13 neutrons in the 0j15/2 shell with a delta force: bounds on the lowest I = 27/2 level

13 neutrons occupy one j = 15/2 orbit, a finite basis of 16 states. In MeV,
H = −2 n₀ − 0.49 n₂ − 0.27 n₄ − 0.18 n₆ − 0.13 n₈ − 0.09 n₁₀ − 0.06 n₁₂ − 0.04 n₁₄,
where n_J counts the pairs of angular momentum J = 0, 2, …, 14. The pair energies are those of an attractive contact force, scaled and rounded. Bound E, the lowest of the two levels with total spin I = 27/2.

Bounds are rounded outwards (lower ones down, upper ones up). Gaps and percentages come from the printed numbers.

⟨H⟩ depends only on the mean n_J ≥ 0, so minimizing it under any conditions that every state obeys bounds E from below. There are 13·12/2 = 78 pairs, so E ≥ 78·(−2) = −156. Written as a sum over pairs, I² fixes X = 6 n₂ + 20 n₄ + 42 n₆ + 72 n₈ + 110 n₁₀ + 156 n₁₂ + 210 n₁₄ at I(I + 1) + 13·11·j(j + 1) = 783/4 + 36465/4 = 9312. These sum rules give −69.09, at n₀ ≈ 33.66 and n₁₄ ≈ 44.34.

The square of the rank-k multipole operator (k = 2, …, 15) can't be negative. Recoupled into pairs, it is G_k = 13 + 2 Σ R_k(J) n_J ≥ 0, with R_k(J) = −16{15/2 15/2 J; 15/2 15/2 k} (a 6j symbol). The three holes form pairs too. In a channel of w = 2J + 1 states, reordering the operators counts h_J = n_J + w(1 − 2·13/16) ≥ 0 of them, so n₀ ≥ 5/8, n₂ ≥ 25/8, n₄ ≥ 45/8, n₆ ≥ 65/8, n₈ ≥ 85/8, n₁₀ ≥ 105/8, n₁₂ ≥ 125/8 and n₁₄ ≥ 145/8. With v particles unpaired (the seniority), the quasi-spin Casimir gives n₀ = (13 − v)(5 − v)/32. Only v = 3 occurs here, so n₀ = 5/8.

Of these 23 inequalities the minimum violates 14. Each step imposes the violated one that raises the bound most. Only the closest runners-up are named, and bounds come from the unrounded minima.
1. G₁₅ ≈ 13 − 2 n₀ − 1.3725 n₂ − 0.5635 n₄ − 0.1342 n₆ − 0.0175 n₈ − 0.0011 n₁₀ − 3×10⁻⁵ n₁₂ − 2×10⁻⁷ n₁₄ is −54.3 there. Imposing G₁₅ ≥ 0 gives E ≥ −18.92, at n₀ ≈ 6.13, n₈ ≈ 41.88 and n₁₄ ≈ 29.98. In its place, n₀ ≤ 5/8 would give −19.65, G₇ (which was −69) would give −27.57 and G₃ (which was −79) would give −29.78.
2. Imposing n₀ ≤ 5/8 gives E ≥ −11.57, at n₀ = 5/8, n₂ ≈ 5.13, n₆ ≈ 35.06 and n₁₄ ≈ 37.19. In its place, n₂ ≥ 25/8 would give −16.02, n₄ ≥ 45/8 would give −16.71 and G₁₃ (which was −20) would give −17.20.
3. G₄ = 13 + (529074 n₀ + 297882 n₂ − 57214 n₄ − 233478 n₆ − 82278 n₈ + 179010 n₁₀ + 85722 n₁₂ − 248430 n₁₄)/264537 is −45.8 there. Imposing G₄ ≥ 0 gives E ≥ −11.24, at n₀ = 5/8, n₂ ≈ 8.20, n₈ ≈ 27.20, n₁₀ ≈ 15.09 and n₁₄ ≈ 26.87. In its place, G₁₃ (which was −12) would give −11.31.
4. Imposing n₄ ≥ 45/8 gives E ≥ −11.09, at n₀ = 5/8, n₂ ≈ 5.97, n₄ = 45/8, n₈ ≈ 20.67, n₁₀ ≈ 17.96 and n₁₄ ≈ 27.14. In its place, G₅ (which was −39) would give −11.15.
5. G₅ = 13 − (25194 n₀ + 9386 n₂ − 8758 n₄ − 7462 n₆ + 6738 n₈ + 4914 n₁₀ − 9438 n₁₂ + 11154 n₁₄)/12597 is −30.9 there. Imposing G₅ ≥ 0 gives E ≥ −11.02, at n₀ = 5/8, n₂ ≈ 5.77, n₄ = 45/8, n₆ ≈ 1.96, n₈ ≈ 22.97, n₁₂ ≈ 22.09 and n₁₄ ≈ 18.97. In its place, n₁₂ ≥ 125/8 would give −11.05.
6. G₃ = 13 − (881790 n₀ + 642694 n₂ + 194470 n₄ − 236642 n₆ − 400722 n₈ − 164970 n₁₀ + 294294 n₁₂ + 248430 n₁₄)/440895 is −2.6 there. Imposing G₃ ≥ 0 gives E ≥ −10.75, at n₀ = 5/8, n₂ ≈ 5.00, n₄ = 45/8, n₆ ≈ 1.21, n₈ ≈ 24.88, n₁₂ ≈ 22.42 and n₁₄ ≈ 18.23. In its place, n₁₀ ≥ 105/8 would give −11.00.
7. Imposing n₁₀ ≥ 105/8 gives E ≥ −10.73, at n₀ = 5/8, n₂ ≈ 4.35, n₄ = 45/8, n₆ ≈ 9.78, n₈ ≈ 9.14, n₁₀ = 105/8, n₁₂ ≈ 14.13 and n₁₄ ≈ 21.22. In its place, G₈ (which was −25) would give −10.74.
8. Imposing n₁₂ ≥ 125/8 gives E ≥ −10.69, at n₀ = 5/8, n₂ ≈ 4.49, n₄ = 45/8, n₆ ≈ 7.70, n₈ ≈ 10.88, n₁₀ = 105/8, n₁₂ = 125/8 and n₁₄ ≈ 19.93. In its place, n₈ ≥ 85/8 would give −10.70.
9. Imposing n₆ ≥ 65/8 gives E ≥ −10.67, at n₀ = 5/8, n₂ ≈ 4.40, n₄ = 45/8, n₆ = 65/8, n₈ ≈ 10.51, n₁₀ = 105/8, n₁₂ = 125/8 and n₁₄ ≈ 19.97.
10. Imposing n₈ ≥ 85/8 gives E ≥ −10.65, at n₀ = 5/8, n₂ ≈ 4.32, n₄ = 45/8, n₆ = 65/8, n₈ = 85/8, n₁₀ = 105/8, n₁₂ = 125/8 and n₁₄ ≈ 19.93.
Now all 23 hold, and G₁₅, G₄, G₅ and G₃ are no longer tight. The linear program's multipliers give a certificate, in which no term after the first is negative in this sector. Using Σ n_J = 78,
H = −9047/850 + (5089/3400) (5/8 − n₀) + (643/3400) h₄ + (29/170) h₁₀ + (337/3400) h₁₂ + (98/425) h₆ + (729/3400) h₈ + (3/1360) (X − 9312) ≥ −9047/850.
Leaving out one group at a time, the linear program falls to −12.05 without seniority and to −10.78 without the hole pairs, and can spare the even-rank G_k or the odd-rank G_k.

Trial states in this sector bound E from above. The best I = 27/2 vector in 7 determinants (10 ms), with n_J ≈ 0.63, 3.13, 5.63, 9.10, 10.64, 13.53, 16.33, 19.04, gives E ≤ −10.27. (A state of greatest G₂ does as well, to two decimals.) The best vector's excess of 0.38 MeV over −10.65 comes from the certificate's terms (multiplier times value in the unrounded state), led by (98/425)·0.971 for h₆ (59%), (337/3400)·0.704 for h₁₂ (18%) and (29/170)·0.401 for h₁₀ (18%). The other 5% is rounding and smaller terms.

For O of the form a†a†a† (T1) or a†a†a (T2), the three-body terms of O†O + OO† ≥ 0 cancel, which leaves 40 matrix conditions on the n_J, of size ≤ 8. Step 10 violates eight, above all T2 at rank 9/2. That one implies −112 n₀ − 79 n₂ + 83 n₄ + 82 n₆ − 33 n₈ − 20 n₁₀ + 78 n₁₂ − 68 n₁₄ ≥ 0, where step 10 has −28, and this cut alone gives −10.63. With all 40, a minimum (uncertified) has n_J ≈ 0.63, 4.13, 5.67, 8.18, 10.63, 13.13, 15.99, 19.65.
conditions | E ≥ | gap | time
sum rules | −69.09 | 3001% | <1 ms
linear program | −10.65 | 19% | 3 ms
+ T1 | −10.65 | 19% | 30 ms
+ T2 | −10.59 | 16% | 0.1 s
Gaps to the upper bound are shares of the 1.96 MeV spread of the pair energies. So −10.59 ≤ E ≤ −10.27 MeV, with the lower bound from the T2 row, whose own certificate isn't printed.

Nearby spins have these numbers of levels, two lower bounds and upper bound.
I | levels | linear program | + T1, T2 | E ≤
19/2 | 2 | −10.84 | −10.77 | −10.62
21/2 | 2 | −10.81 | −10.73 | −10.40
23/2 | 2 | −10.76 | −10.69 | −10.38
25/2 | 1 | −10.71 | −10.64 | −10.29
27/2 | 2 | −10.65 | −10.59 | −10.27
29/2 | 1 | −10.58 | −10.54 | −10.22
31/2 | 1 | −10.52 | −10.48 | −10.21
33/2 | 1 | −10.44 | −10.40 | −10.16
A further trial vector, of unrestricted spin, puts the ground state at or below −11.98. Run on all 18 possible spins, listed or not, the linear program proves that it has I = 15/2, the least bound among the rest being −11.01 at I = 3/2.